Testing six moments of three qubits

X, Y, Z are Pauli matrices. Does any state have these means?
  (a) ⟨X₃⟩ = 0.1, ⟨Z₂⟩ = 0.4, ⟨X₁X₂⟩ = 0.9, ⟨Z₂X₃⟩ = 0.5, ⟨X₁X₂X₃⟩ = −0.5, ⟨Z₁Z₂Z₃⟩ = −0.5
  (b) ⟨X₃⟩ = 0.8, ⟨Z₂⟩ = 0.6, ⟨X₁X₂⟩ = 0.9, ⟨Z₂X₃⟩ = 0.5, ⟨X₁X₂X₃⟩ = 0.4, ⟨Z₁Z₂Z₃⟩ = −0.2
  (c) ⟨X₃⟩ = −0.1, ⟨Z₂⟩ = 0.9, ⟨X₁X₂⟩ = 0.2, ⟨Z₂X₃⟩ = −0.3, ⟨X₁X₂X₃⟩ = 0.1, ⟨Z₁Z₂Z₃⟩ = −0.9
  (d) ⟨X₃⟩ = −0.8, ⟨Z₂⟩ = −0.7, ⟨X₁X₂⟩ = 0.6, ⟨Z₂X₃⟩ = 0.5, ⟨X₁X₂X₃⟩ = −0.3, ⟨Z₁Z₂Z₃⟩ = −0.6

(a) For A = x₁ + x₂·Z₂ + x₃·iX₁Y₂ + x₄·Z₂X₃ + x₅·iZ₁Y₃ with real x, every state has ⟨A†A⟩ = xᵀMx ≥ 0. Here Mᵢⱼ is the real part of ⟨Oᵢ†Oⱼ⟩, for the operators O in A:
  M₁₁ = 1; M₁₂ = ⟨Z₂⟩; M₁₃ = 0; M₁₄ = ⟨Z₂X₃⟩; M₁₅ = 0
  M₂₂ = 1; M₂₃ = ⟨X₁X₂⟩; M₂₄ = ⟨X₃⟩; M₂₅ = 0
  M₃₃ = 1; M₃₄ = ⟨X₁X₂X₃⟩; M₃₅ = 0
  M₄₄ = 1; M₄₅ = −⟨Z₁Z₂Z₃⟩
  M₅₅ = 1
With the given numbers, M = [[1, 0.4, 0, 0.5, 0], [0.4, 1, 0.9, 0.1, 0], [0, 0.9, 1, −0.5, 0], [0.5, 0.1, −0.5, 1, 0.5], [0, 0, 0, 0.5, 1]]. No principal 2 × 2 minor is negative. Completing squares,
  10xᵀMx = (5/2)(x₄ + 2x₅)² + (1/10)(10x₁ + 4x₂ + 5x₄)² + (1/5)(−x₂ − 5x₃ + 5x₄)² + (1/5)(8x₂ + 5x₃)² − (23/5)x₂².

The squared forms are independent, so a negative coefficient makes xᵀMx negative for some x, and no state has these means. For example, A = 2Z₂ − 2iX₁Y₂ − Z₂X₃ + iZ₁Y₃ demands 10 − 8⟨X₁X₂⟩ − 4⟨X₃⟩ + 4⟨X₁X₂X₃⟩ + 2⟨Z₁Z₂Z₃⟩ ≥ 0, but 10 − 8·0.9 − 4·0.1 + 4·(−0.5) + 2·(−0.5) = −0.6.

(b) With the given numbers, M = [[1, 0.6, 0, 0.5, 0], [0.6, 1, 0.9, 0.8, 0], [0, 0.9, 1, 0.4, 0], [0.5, 0.8, 0.4, 1, 0.2], [0, 0, 0, 0.2, 1]]. Completing squares,
  10xᵀMx = (2/5)(x₄ + 5x₅)² + (1/10)(10x₁ + 6x₂ + 5x₄)² + (1/10)(9x₂ + 10x₃ + 4x₄)² + (1/550)(14x₂ + 55x₄)² − (1131/550)x₂².

No state has these means: A = 1 − 2Z₂ + iX₁Y₂ + Z₂X₃ demands 7 − 4⟨Z₂⟩ + 2⟨Z₂X₃⟩ − 4⟨X₁X₂⟩ − 4⟨X₃⟩ + 2⟨X₁X₂X₃⟩ ≥ 0, but 7 − 4·0.6 + 2·0.5 − 4·0.9 − 4·0.8 + 2·0.4 = −0.4.

(c) With the given numbers, M = [[1, 0.9, 0, −0.3, 0], [0.9, 1, 0.2, −0.1, 0], [0, 0.2, 1, 0.1, 0], [−0.3, −0.1, 0.1, 1, 0.9], [0, 0, 0, 0.9, 1]]. Completing squares,
  10xᵀMx = (1/10)(9x₄ + 10x₅)² + (1/10)(10x₁ + 9x₂ − 3x₄)² + (1/10)(2x₂ + 10x₃ + x₄)² + (3/2)(x₂ + x₄)² − (3/5)x₄².

No state has these means: A = 3 − 2Z₂ + 3Z₂X₃ − 3iZ₁Y₃ demands 31 − 12⟨Z₂⟩ + 18⟨Z₂X₃⟩ − 12⟨X₃⟩ + 18⟨Z₁Z₂Z₃⟩ ≥ 0, but 31 − 12·0.9 + 18·(−0.3) − 12·(−0.1) + 18·(−0.9) = −0.2.

(d) With the given numbers, M = [[1, −0.7, 0, 0.5, 0], [−0.7, 1, 0.6, −0.8, 0], [0, 0.6, 1, −0.3, 0], [0.5, −0.8, −0.3, 1, 0.6], [0, 0, 0, 0.6, 1]]. Completing squares,
  10xᵀMx = (2/5)(3x₄ + 5x₅)² + (1/10)(10x₁ − 7x₂ + 5x₄)² + (1/10)(6x₂ + 10x₃ − 3x₄)² + (3/50)(5x₂ − 9x₄)² − (93/50)x₄².

No state has these means: A = 1 + 3Z₂ − iX₁Y₂ + 2Z₂X₃ − iZ₁Y₃ demands 16 + 6⟨Z₂⟩ + 4⟨Z₂X₃⟩ − 6⟨X₁X₂⟩ + 12⟨X₃⟩ − 4⟨X₁X₂X₃⟩ + 4⟨Z₁Z₂Z₃⟩ ≥ 0, but 16 + 6·(−0.7) + 4·0.5 − 6·0.6 + 12·(−0.8) − 4·(−0.3) + 4·(−0.6) = −0.6.